Quantum energy of scalar vibrations on the body-centred cubic lattice at T = 1/4

The infinite body-centred cubic lattice has a site at each integer (r₁,r₂,r₃). Bonds join sites that differ by (1,0,0), (0,1,0), (0,0,1) or (1,1,1). Each site has one displacement u, with mass 1. Bonds have energy ½κ(u − u′)², with κ = 1 on every bond. With ħ and Boltzmann's constant 1, bound W, the excess of the quantum over the classical mean energy per mode.

Bounds are rounded outwards (lower ones down, upper ones up), and the gaps between them come from the printed numbers.

W is the mean of g = T(y coth y − 1), y = 2√x, over the eigenvalues x = ω² of D, the matrix of force constants. As a sum of 2Tx/(x + ν²) over Matsubara frequencies ν, g(x) has derivatives of alternating sign. The largest absolute row sum of D is 16, so x ≤ 16.

Summing the squares in a row of Dᵏ gives the diagonal of D²ᵏ.
D²: 8² + 8×1² = 72; D⁴: 72² + 8×16² + 6×4² + 12×2² + 8×1² = 7384; D⁶: 704² + 8×219² + 6×96² + 12×48² + 8×24² + 24×9² + 24×3² + 8×1² = 969024; D⁸: 7384² + 8×2912² + 6×1680² + 12×864² + 8×448² + 24×288² + 24×96² + 6×36² + 8×32² + 24×24² + 24×16² + 12×6² + 24×4² + 8×1² = 152107992.

For k = 0, 1, …, the moments mₖ = ⟨xᵏ⟩ begin 1, 8, 72, 704, 7384, 82368, 969024, 11920896. The means of (16 − x)xᵏ begin 8, 56, 448, 3880, 35776, 348864.

A Gauss, Radau or Lobatto rule replaces the spectrum by a few weighted nodes with the same moments up to order K, fixing none, one or both ends of x's range as nodes. The others are the roots of a polynomial that is orthogonal under the weight which vanishes at those ends. The rule integrates a Hermite interpolant of g, whose remainder has one sign, so rules with a node at 0 give lower bounds and the others upper bounds.
K = 1: Lobatto gives (1/2) g(0) + (1/2) g(16), so W ≥ 0.875.
   Gauss gives g(8), so W ≤ 1.165.
K = 2: Radau gives (1/9) g(0) + (8/9) g(9), so W ≥ 1.111.
   Radau gives (8/9) g(7) + (1/9) g(16) ≈ 0.9537 + 0.1944, so W ≤ 1.149.
K = 3: Lobatto gives (1/16) g(0) + (7/8) g(8) + (1/16) g(16) ≈ 0 + 1.019 + 0.109, so W ≥ 1.128.
   Gauss, from the roots of x² − 16x + 56, gives 0.5000 g(8 − 2√2) + 0.5000 g(8 + 2√2) ≈ 0.444 + 0.698, so W ≤ 1.142.
K = 4: Radau, from the roots of 7x² − 131x + 563, gives (19/563) g(0) + 0.6782 g(6.687) + 0.28810 g(12.027) ≈ 0 + 0.7074 + 0.4275, so W ≥ 1.1349.
   Radau, from the roots of 7x² − 93x + 259, gives 0.2881 g((93 − √1397)/14) + 0.67816 g((93 + √1397)/14) + (19/563) g(16) ≈ 0.2153 + 0.8652 + 0.0591, so W ≤ 1.1396.
K = 5: Lobatto, from the roots of 7x² − 112x + 411, gives (19/822) g(0) + 0.47689 g((56 − √259)/7) + 0.476886 g((56 + √259)/7) + (19/822) g(16) ≈ 0 + 0.45018 + 0.64600 + 0.04045, so W ≥ 1.1366.
   Gauss, from the roots of x³ − 24x² + 165x − 296, gives 0.148148 g(8 − 3√3) + (19/27) g(8) + 0.14815 g(8 + 3√3) ≈ 0.08730 + 0.81929 + 0.23205, so W ≤ 1.1387.
K = 6: Radau, from the roots of 703x³ − 18769x² + 151496x − 360661, gives 0.01428 g(0) + 0.24801 g(4.3129) + 0.6326 g(8.678) + 0.105102 g(13.7078) ≈ 0 + 0.195652 + 0.773635 + 0.168290, so W ≥ 1.13757.
   Radau, from the roots of 703x³ − 14975x² + 90792x − 137899, gives 0.105102 g(2.29221) + 0.63261 g(7.3223) + 0.2480095 g(11.68710) + 0.0142766 g(16) ≈ 0.053661 + 0.697795 + 0.361926 + 0.024984, so W ≤ 1.13837.

Gaps are relative to the last row's midpoint, W ≈ 1.14, and some odd K are skipped.
K | W ≥ | W ≤ | gap/W
6 | 1.13757 | 1.13837 | 0.070%
7 | 1.13785 | 1.13821 | 0.032%
8 | 1.13799 | 1.13815 | 0.014%
10 | 1.138067 | 1.138099 | 0.0028%
12 | 1.1380823 | 1.1380888 | 0.00057%
14 | 1.1380853 | 1.1380867 | 0.00012%
15 | 1.13808576 | 1.13808638 | 5.4×10⁻⁵%
These rules and 16 exact moments took 0.06 s. The Wigner–Kirkwood series begins 8/3 − 32/5 + 22528/945 − 472576/4725 ≈ −79.91, with growing terms. Over a range of T, K = 8 gives:
T | W ≥ | W ≤
1 | 0.585170 | 0.585171
1/2 | 0.904641 | 0.904644
1/4 | 1.13799 | 1.13815
1/8 | 1.26181 | 1.26260
1/16 | 1.3238 | 1.3251

The derivatives of √x and ln x alternate too, so the K = 15 rules put the zero-point energy per mode at 1.38716 ≤ ⟨ω⟩/2 ≤ 1.38737. For the classical free energy T⟨ln(ω/T)⟩ they give only the upper bound 0.5955, since the lower rule has a node at ω = 0.